How much charge puts FB¹³⁺'s 1sσ level at −78.125?

An electron in ℝ³ has H = −½Δ − λ(9/r_A + 5/r_B) in atomic units, with A and B fixed 0.12 apart. 1sσ is the lowest level with axial angular momentum 0. We enclose the coupling λ at which its energy is −78.125.

Bounds are rounded outwards (lower ones down, upper ones up), and the denominator ⟨P·WP⟩ is rounded down. Gaps come from the printed bounds.

Put ξ = (r_A+r_B)/0.12, η = (r_B−r_A)/0.12 and ψ = e^(−0.75ξ)P(ξ,η). Times 2r_Ar_B, the equation becomes LP = λWP, with W = 1.68ξ + 0.48η ≥ 1.2 and
LP = −(ξ²−1)(P_ξξ − 1.5P_ξ) − 2ξ(P_ξ − 0.75P) − (1−η²)(P_ηη − 0.5625P) + 2ηP_η.
L is symmetric for the weight e^(−1.5ξ), under which ξ and η are independent, with ⟨ξ⟩ = 5/3, ⟨ξ²⟩ = 29/9, ⟨ξ³⟩ = 67/9, ⟨ξ⁴⟩ = 563/27, ⟨η²⟩ = 1/3, ⟨η⁴⟩ = 1/5, ⟨η⁶⟩ = 1/7 and ⟨η⁸⟩ = 1/9.

λ is the lowest eigenvalue of this problem, and Temple's bound needs a floor ρ under the second. The values of 1/λ are the eigenvalues of the attraction relative to −½Δ + 78.125. For one charge Z they are (2/25)Z times 1 (once), 1/2, 1/3, …, from hydrogen's levels at m = 0. By Weyl's inequality, the sum's second is at most A's second plus B's first. So 1/λ₂ ≤ (18/25)(1/2) + (2/5)(1), and ρ = 25/19 will do. Adding the two top ones already gives λ ≥ 25/28.

L acts as
L(1) = 0.5625 + 1.5ξ − 0.5625η²,
L(η) = 2.5625η + 1.5ξη − 0.5625η³,
L(η²) = −2 + 6.5625η² + 1.5ξη² − 0.5625η⁴,
L(ξ) = −1.5 − 1.4375ξ + 3ξ² − 0.5625ξη²,
so P = 22 + ξ + 6η + 3η² has LP = 4.875 + 31.5625ξ + 15.375η + 3ξ² + 9ξη + 7.3125η² + 3.9375ξη² − 3.375η³ − 1.6875η⁴ and WP = 36.96ξ + 10.56η + 1.68ξ² + 10.56ξη + 2.88η² + 5.04ξη² + 1.44η³.
Then ⟨P·LP⟩/⟨P·WP⟩ ≈ 1842.870/1827.456, the mean, is between 1.00843 and 1.00844, so λ ≤ 1.00844. The residual f = LP − 1.01WP is
4.875 − 5.7671ξ + 4.7094η + 1.3032ξ² − 1.6656ξη + 4.4037η² − 1.1529ξη² − 4.8294η³ − 1.6875η⁴.
Averaged over η, f² is about 38.486 − 76.501ξ + 54.535ξ² − 16.033ξ³ + 1.6983ξ⁴, and its exact coefficients give ⟨f²⟩ ≤ 2.77. The variance is at most ⟨f²/W⟩/⟨P·WP⟩, and W ≥ 1.2 puts that under 2.77/(1.2×1827.456) ≤ 0.00127. Temple's bound, mean − variance/(ρ − mean), is λ ≥ 1.00843 − 0.00127/(25/19 − 1.00844) ≥ 1.0042.

Goerisch's device recovers what W ≥ 1.2 wastes: for any polynomial w, ⟨f²/W⟩ ≤ 2⟨fw⟩ − ⟨Ww²⟩ + ⟨(f−Ww)²⟩/1.2. From 2.31 at w = 0, the best w of degrees (0,1) in ξ and η gives 1.97 (λ ≥ 1.00492), (1,2) gives 1.54 (λ ≥ 1.00568), (1,4) gives 1.31 (λ ≥ 1.00609), (2,6) gives 0.911 (λ ≥ 1.00680) and (4,8) gives 0.786 (λ ≥ 1.00703).

At w = 0, dropping any term but the 22 from 22 + ξ + 6η + 3η² leaves [0.934, 1.024] without 6η, [0.969, 1.011] without 3η² and [0.991, 1.010] without ξ.

Lehmann's method maximizes Temple's bound over all P of given degrees in ξ and η, still with ρ = 25/19. The small w has the same degrees as P, and the large w, which the gap refers to, one more in ξ and two more in η. Each row raises whichever degree turns out to help more.
degrees | λ ≥ (small w) | λ ≥ (large w) | λ ≤ | gap/λ | time
(0,0) | 0.902 | 0.962 | 1.027 | 6.4% | 1 ms
(0,1) | 0.961 | 0.985 | 1.012 | 2.7% | 2 ms
(0,2) | 0.9959 | 1.0024 | 1.0096 | 0.71% | 3 ms
(1,2) | 1.0061 | 1.0071 | 1.0084 | 0.13% | 7 ms
(2,2) | 1.00722 | 1.00772 | 1.00825 | 0.053% | 10 ms
(2,3) | 1.00795 | 1.00807 | 1.00823 | 0.016% | 20 ms
(3,3) | 1.008137 | 1.008173 | 1.008217 | 0.0044% | 40 ms
(4,3) | 1.008175 | 1.008194 | 1.008216 | 0.0022% | 70 ms
(4,4) | 1.0082020 | 1.0082075 | 1.0082153 | 0.00077% | 0.1 s

By scaling, charges 9 and 5 at the distance 0.12λ have the energy (−78.125)/λ². By the virial theorem, distance times energy falls as they part, so FB¹³⁺ at 0.12 has 1sσ above (−78.125)/1.008207 ≥ −77.49.